The mixture A₆B₃ in a three-dimensional trap, with Gaussian forces

Six bosons A of mass 3 and three bosons B of mass 1 move in ℝ³, each with p²/2m + ½mx² (ħ = ω = 1). A pair at distance r has V = 0.5 exp(−r²/2.25) for AA, V = −0.5 exp(−r²/2.25) for AB and V = exp(−r²/2.25) for BB. E is the ground-state energy.

Bounds, including those on the pairs' levels, are rounded outwards (lower ones down, upper ones up). The gap and percentages come from the printed numbers.

The total mass is 18 + 3 = 21. Post's identity makes H − 3/2 a sum of pair terms ½wp² + ½kr² + V, with k = mm′/21 and w = (m + m′)²/(21mm′). Bazley's projection certifies their levels.
pair | number | k | w | √(wk) | first order | level ≥
AA | 15 | 3/7 | 4/21 | 0.2857 | 0.4286 + 0.3388 | 0.7485
AB | 18 | 1/7 | 16/63 | 0.19048 | 0.2857 − 0.2488 | 0.0048
BB | 3 | 1/21 | 4/21 | 0.09524 | 0.1429 + 0.3852 | 0.3196
So E ≥ 1.5 + 15 × 0.7485 + 18 × 0.0048 + 3 × 0.3196 = 13.7727.

The internal kinetic energy of A₆ and B₃ can be reshared, since any normalized mix of pᵢ − P/N, pⱼ − P′/N′ and two species' relative momentum is conjugate to r, with P and P′ their total momenta. A share s from N bosons of total mass M gives like pairs w = 4s/M, and n unlike pairs √w = Σ√(s(N − 1)²/Mn) + √((M + M′)²/21MM′n). A gives 0.582 (was 6/7) to AA and 0.418 (was 1/7) to AB; B gives 0.957 (was 6/7) to AB and 0.043 (was 1/7) to BB (0.33 s to optimize).
pair | w, rounded down | √(wk) | first order | level ≥
AA | 0.582 × 2/9 ≥ 0.12933 | 0.2354 | 0.3531 + 0.3603 | 0.6938
AB | [√(0.418 × 25/324) + √(0.957 × 2/27) + √(7/324)]² ≥ 0.35144 | 0.22407 | 0.3361 − 0.2262 | 0.0805
BB | 0.043 × 4/3 ≥ 0.057333 | 0.05225 | 0.0784 + 0.5511 | 0.2716
Now E ≥ 1.5 + 15 × 0.6938 + 18 × 0.0805 + 3 × 0.2716 = 14.1708.

From above take exp(−½Σar²), with a = 0.32 for AA, 0.21 for AB and −0.033 for BB. A pair has ⟨r²⟩ = (3/2)R and ⟨exp(−r²/2.25)⟩ = (1 + R/2.25)^(−3/2), where R is its resistance in a network of conductances a. Modes within A have stiffness 6 × 0.32 + 3 × 0.21 = 2.55 and within B have stiffness 6 × 0.21 − 3 × 0.033 = 1.161. Energies are rounded up.
pair | R | (3/4)a(1/m + 1/m′) | (3/4)kR | ⟨V⟩ | all such pairs
AA | 2/2.55 ≈ 0.784314 | 0.1600 | 0.2522 | 0.3193 | 10.9725
AB | (5/6)/2.55 + (2/3)/1.161 + 1/3.780 ≈ 1.1656 | 0.2100 | 0.1249 | −0.2673 | 1.2168
BB | 2/1.161 ≈ 1.7227 | −0.0495 | 0.0616 | 0.4263 | 1.3152
With the centre of mass, E ≤ 15.0045.

So 14.1708 ≤ E ≤ 15.0045. The gap 0.8337 is 7.6% of the trial state's Σ|⟨V⟩| = 10.9, and resharing closed 32% of Post's. Gaussians of the unrounded widths overshoot the reshared levels by totals of 0.0206 for AA, 0.0583 for AB and 0.7238 for BB, leaving 0.0310 for the trial state's extra kinetic energy and rounding. Repulsion wins, as E is above the free 13.5.

Changing only AB gives:
V for AB | A's share to AB | Post | reshared | upper
0.5 exp(−r²/2.25) | 0.11 | 22.583 | 22.591 | 23.021
−0.25 exp(−r²/2.25) | 0.328 | 16.433 | 16.623 | 17.304
−exp(−r²/2.25) | 0.572 | 7.881 | 8.832 | 9.907